The best shape of cluster for the t–J model on the honeycomb lattice at n = 7/8

Spin-½ electrons move on an infinite two-dimensional lattice with sites A and B in each cell, and the operators c are projected so that no site is doubly occupied. Each cell's bonds, with the far end's cell offset in brackets, are A–B, B–A(1,0), B–A(0,1). Each site has three bonds.

  H = Σ_bonds [−t T_ij + J(S_i·S_j − (1/4) n_i n_j)],

with T_ij = Σ_σ (c†_iσ c_jσ + h.c.), n_i = n_i↑ + n_i↓ and S_i the spin at i. Here t = 1 and J = 0.2. There are n = 7/8 electrons per site, or 7/4 per cell, and e is the ground-state energy per site.

Which of these clusters of eight sites gives the highest lower bound on e? Sites are named by position, so B10 is site B of cell (1,0).
  (a) A02 B02 A03 B11 A12 B20 A21 B21
  (b) A01 B01 A02 B10 A11 A20 B20 A21
  (c) A01 B01 A02 B02 A03 B10 A11 B11
  (d) A01 B01 A02 B02 A10 B10 A11 B11
  (e) A01 B01 A02 A10 B10 A11 B11 A12
  (f) A01 B01 B10 A11 B11 A20 B20 A21
  (g) A00 B00 A01 B01 A02 A10 B10 A11
  (h) A00 B00 A01 B01 A10 B10 A11 B11
  (i) A01 B01 A02 B02 B10 A11 B11 A12

Bounds are rounded outwards (lower ones down, upper ones up). Gaps come from the printed numbers.

Averaging a ground state over the lattice's symmetries keeps its energy and gives equivalent terms equal means. All sites are equivalent. So if a cluster operator h has the same total coefficient, for each type of term, as one cell of H − μ Σ n_i, then 2e − 1.75μ = ⟨h⟩, which is at least the lowest level λ of h over all sectors of particle number and Sᶻ. Each bound has its own best μ, and a cluster's means refer to a mixture of the lowest states of h with the right density. A cell has three bonds, so with the sites numbered as listed, equal weights are:
cluster | bonds | shape | weight of a bond | of a site
(a) | 12 23 25 45 47 67 78 | tree | 3/7 | 1/4
(b) | 12 23 25 45 46 67 78 | tree | 3/7 | 1/4
(c) | 12 23 27 34 45 67 78 | tree | 3/7 | 1/4
(d) | 12 23 27 34 56 67 78 | tree | 3/7 | 1/4
(e) | 12 23 26 45 56 67 78 | tree | 3/7 | 1/4
(f) | 12 24 34 36 45 58 67 78 | 6-ring, two dangling sites | 3/8 | 1/4
(g) | 12 23 26 34 45 48 67 78 | 6-ring, two dangling sites | 3/8 | 1/4
(h) | 12 23 25 34 47 56 67 78 | 6-ring, two dangling sites | 3/8 | 1/4
(i) | 12 23 26 34 48 56 67 78 | 6-ring, two dangling sites | 3/8 | 1/4

Upper bounds come from trial states. Uncorrelated sites, filled at random, have energy −147/2560. A Fermi sea with one fixed spin direction on each site in a tripled cell (a net spin of 0.27 per site, densities that differ by up to 0.23 on equivalent sites) gives e ≤ −0.3292. Separate strips holding 11/12 of the bonds, in matrix-product states of bond dimension 120, give e ≤ −0.4234. A gap is the distance from a lower bound to −0.4234, relative to the energy −147/2560 + 0.4234 ≈ 0.3660 gained over the uncorrelated sites.

Each bound is at its best μ. N lists the particle numbers in one optimal mixture, with uncertified probabilities.
cluster | equal weights | optimized weights | gap | N | seconds
(a) | −0.5596 | −0.5099 | 24% | 7 | 0.6
(b) | −0.5636 | −0.5123 | 24% | 7 | 1
(c) | −0.5728 | −0.5035 | 22% | 7 | 1
(d) | −0.5858 | −0.5023 | 22% | 7 | 0.7
(e) | −0.5890 | −0.5024 | 22% | 7 | 0.7
(f) | −0.5376 | −0.5046 | 22% | 7 | 0.5
(g) | −0.5335 | −0.5027 | 22% | 7 | 0.4
(h) | −0.5379 | −0.5020 | 21% | 7 | 0.5
(i) | −0.5409 | −0.5010 | 21% | 7 | 0.6

Cluster (i) is best after optimization, while with equal weights (g) is best. Reweighting helps (e) most, by 0.0866.

The weights of (b), at μ = 2.49, round to
  h = −1.5(T_12 + T_23)/2 − 0.87 T_25 − 0.46 T_45 − 0.16 T_46 − 0.01 T_67 + 0.42(S_1·S_2 + S_2·S_3)/2 + 0.17 S_2·S_5 + 0.01 S_4·S_5 − 0.75(n_1 n_2 + n_2 n_3)/2 − 0.3 n_2 n_5 − 0.04 n_4 n_5 + 0.22 n_4 n_6 + 0.26 n_6 n_7 + 0.46 n_7 n_8 − 0.41(n_1 + n_3)/2 − 1.04 n_2 − 0.78 n_4 − 0.91 n_5 − 0.65 n_6 − 0.73 n_7 − 0.46 n_8.
With 0, 1, 2, … electrons the lowest levels are about 0.00, −2.24, −3.50, −4.23, −4.91, −5.28, −5.386, −5.386, −5.382. The proved minimum gives e ≥ [−5.3857 + 2.49 × 1.75]/2 = −0.5141. A separate certificate, not shown, has less rounded coefficients, and its own minimum over all particle numbers gives −0.5123.

For (i), at μ = 2.25, h is the sum over rows of the coefficient times the average of the operators.
operators | equal share | mean at equal shares (uncertified) | optimized coefficient, rounded
T_ij, total −3:
  T_12, T_56 | 1/4 | 0.23 | −0.65
  T_23, T_67 | 1/4 | 0.33 | −0.99
  T_26 | 1/8 | 0.44 | −0.64
  T_34, T_78 | 1/4 | 0.21 | −0.53
  T_48 | 1/8 | 0.18 | −0.19
S_i·S_j, total 0.6:
  S_1·S_2, S_5·S_6 | 1/4 | −0.35 | 0.19
  S_2·S_3, S_6·S_7 | 1/4 | −0.16 | 0.19
  S_2·S_6 | 1/8 | −0.05 | 0.21
  S_3·S_4, S_7·S_8 | 1/4 | −0.46 | 0
  S_4·S_8 | 1/8 | −0.27 | 0.01
n_i n_j, total −0.15:
  n_1 n_2, n_5 n_6 | 1/4 | 0.72 | 0.09
  n_2 n_3, n_6 n_7 | 1/4 | 0.65 | −0.16
  n_2 n_6 | 1/8 | 0.55 | −0.39
  n_3 n_4, n_7 n_8 | 1/4 | 0.78 | 0.14
  n_4 n_8 | 1/8 | 0.82 | 0.17
n_i, total −4.5:
  n_1, n_5 | 1/4 | 0.94 | −0.48
  n_2, n_6 | 1/4 | 0.77 | −1.53
  n_3, n_7 | 1/4 | 0.88 | −1.25
  n_4, n_8 | 1/4 | 0.91 | −1.24
The levels are about 0.00, −1.72, −2.97, −3.79, −4.44, −4.75, −4.911, −4.940, −4.904. The proved minimum gives e ≥ [−4.9396 + 2.25 × 1.75]/2 ≥ −0.5011. A separate certificate with less rounded coefficients gives −0.5010. Equal weights let ⟨S_2·S_6⟩ exceed ⟨S_3·S_4⟩ by 0.41, and the optimum brings both to about −0.27.

The gap 0.0776 of (i) splits among the terms of H by the difference of their uncertified means:
term | coefficient per site | mean in the bound | in the best trial state | part of the gap
T_ij | −1.5 | 0.2425 | 0.2028 | 0.060
S_i·S_j | 0.3 | −0.2699 | −0.2089 | 0.018
n_i n_j | −0.075 | 0.7500 | 0.7558 | −0.0004

Two shapes can share H, each adding its own λ. Pairing (i) with (a), (b), (c), (d), (e), (f), (g) or (h) gains nothing at this precision.

Result: −0.5010 ≤ e ≤ −0.4234, a gap of 21%. The lower bound comes from the separate certificate for cluster (i). The best mean-field energy found, −0.3292, is too high by 0.0942 to 0.1718.

With J tripled, the optimized bounds become (a) −0.7960, (b) −0.8011, (c) −0.7854, (d) −0.7843, (e) −0.7833, (f) −0.7919, (g) −0.7835, (h) −0.7844 and (i) −0.7814, so the lead is unchanged.